Ground-state bootstrap of two coupled Kerr oscillators with two-photon driving

Bosonic modes a and b have, with no cut-off on the number of quanta,
  H = a†²a² + 2(a†² + a²) + 2b†²b² − 3b†b − 0.25(b†² + b²) − 0.5a†b†ab.
Bound its lowest eigenvalue E₀ on both sides.

Bounds, including derived ones, are rounded outwards (lower ones down, upper ones up). Widths, growth factors and percentages come from the printed numbers, and keep two significant digits.

Means are taken in a ground state, averaged over b → −b, a → −a and complex conjugation, so they are real. The equations of motion are
  [a, H] = 2a†a² − 0.5b†ab + 4a†
  [b, H] = −0.5a†ab + 4b†b² − 0.5b† − 3b
Stationarity, ⟨[O, H]⟩ = 0, gives
  O = a²: 4⟨a†a³⟩ − ⟨b†a²b⟩ + 2⟨a²⟩ + 8⟨a†a⟩ + 4 = 0
  O = b²: −⟨a†ab²⟩ + 8⟨b†b³⟩ − 2⟨b²⟩ − ⟨b†b⟩ − 0.5 = 0
No operator lowers the ground energy, so ⟨O†[H, O]⟩ ≥ 0:
  O = a: −2⟨a†²a²⟩ + 0.5⟨a†b†ab⟩ − 4⟨a²⟩ ≥ 0
  O = a†: 2⟨a†²a²⟩ − 0.5⟨a†b†ab⟩ + 4⟨a²⟩ + 4⟨a†a⟩ − 0.5⟨b†b⟩ ≥ 0
  O = b: 0.5⟨a†b†ab⟩ − 4⟨b†²b²⟩ + 0.5⟨b²⟩ + 3⟨b†b⟩ ≥ 0
  O = b†: −0.5⟨a†b†ab⟩ + 4⟨b†²b²⟩ − 0.5⟨a†a⟩ − 0.5⟨b²⟩ + 5⟨b†b⟩ − 3 ≥ 0
  O = a†a: −8⟨a²⟩ ≥ 0
  O = a†b: 2.5⟨a†²b†a²b⟩ − 4.5⟨a†b†²ab²⟩ + 4⟨b†a²b⟩ + 0.5⟨a†ab²⟩ + 8⟨a†b†ab⟩ − 4.5⟨b†²b²⟩ + 0.5⟨b²⟩ + 3⟨b†b⟩ ≥ 0

For a short certificate, H equals −9.4 + v†Gv, where the positive pivots of G's Gaussian elimination show that it is a sum of squares:
  v = (b², a², b†b, a†a, a†², 1), G = [0.23, 0, 0, 0, 0, −0.25; 0, 0.7294, 0.089, −0.0851, 0, 1.82; 0, 0.089, 1.77, −0.25, −0.089, −2.385; 0, −0.0851, −0.25, 0.238, 0.0851, −0.1842; 0, 0, −0.089, 0.0851, 0.0326, 0.0098; −0.25, 1.82, −2.385, −0.1842, 0.0098, 9.3348], pivots ≈ 0.23, 0.73, 1.8, 0.20, 8.5×10⁻⁴, 0.11
So E₀ ≥ −9.4. With squares only, the optimum has ⟨(b†b − 1)(b†b − 2)⟩ = −0.18, which no whole number of quanta allows. Imposing the sign of such products, near the mean numbers that diagonalization gives for the Kerr modes and their total, closes 25% of its distance from the best upper bound found below.

By themselves, squares O†O with O above degree 2 add nothing, since their leading terms can't cancel. They count in the rows that impose both ⟨O†O⟩ ≥ 0 and ⟨O†[H, O]⟩ ≥ 0, which do not use the products. The table has the least and greatest ⟨H⟩ that the constraints allow, for all O up to a degree, from exactly checked semidefinite duals. The width between them is relative to 1.78, the best upper bound's gain over the best coherent state, whose energy is about −6.613.

constraints | free moments | lower | upper | width | seconds
squares only | 15 | −8.883 | none | — | 0.03
squares and such products | 15 | −8.762 | none | — | 0.06
both, degree 2 | 21 | −8.85 | −2.91 | 3.3 | 0.07
both, degree 3 | 44 | −8.84 | −7.98 | 0.48 | 0.3
both, degree 4 | 78 | −8.396789 | −8.19 | 0.12 | 1
both, degree 5 | 125 | −8.39674969 | −8.385 | 0.0066 | 12

A trial state with 30 oscillator states a mode gives E₀ ≤ −8.39674968. With constraints left out at degree 4, each bound's distance from the opposite end of the best interval, [−8.39674969, −8.39674968], grows by the factor in brackets:

restriction | lower | upper
O above degree 2 only annihilates | −8.84 (×11000) | −4.48 (×19)
O above degree 2 has at most one creation operator | −8.68 (×7200) | −6.56 (×8.9)
no O above degree 2 mixes modes | −8.55 (×3900) | −7.97 (×2.1)
⟨O†[H, O]⟩ ≥ 0 only to degree 3, stationarity kept | −8.39697 (×5.6) | −8.18 (×1.0)
⟨O†O⟩ only to degree 3 | −8.79 (×10000) | −8.15 (×1.2)

With ⟨H⟩ at most the trial state's energy, the constraints bound other means, beside uncertified values.

mean of | certified at degree 4 | an optimum with squares only
a†a | [2.54964, 2.54983] | 2.55
b†b | [1.99879, 1.99910] | 1.60
a†²a² | [6.14367, 6.14462] | 5.65
a†² + a² | [−4.94845, −4.94801] | −4.74
a†b†ab | [5.10297, 5.10392] | 4.08

The best coherent state, rounded to a = 1.5i and b = 1.1, gives E₀ ≤ −6.605. On the Fock states |1, 0⟩, |1, 2⟩, |3, 2⟩, |5, 2⟩, |7, 2⟩,
  H = [0, −0.25√2, 0, 0, 0; −0.25√2, −3, 2√6, 0, 0; 0, 2√6, 1, 4√5, 0; 0, 0, 4√5, 13, 2√42; 0, 0, 0, 2√42, 33],
and the vector (−0.04, −0.94, 1, −0.52, 0.16) gives E₀ ≤ −8.24. The ratio ⟨a†²a²⟩/⟨a†a⟩² is in [0.9449, 0.9453], so the number distribution is narrower than Poisson's. The covariance of a†a and b†b is positive, in [0.0056, 0.0078].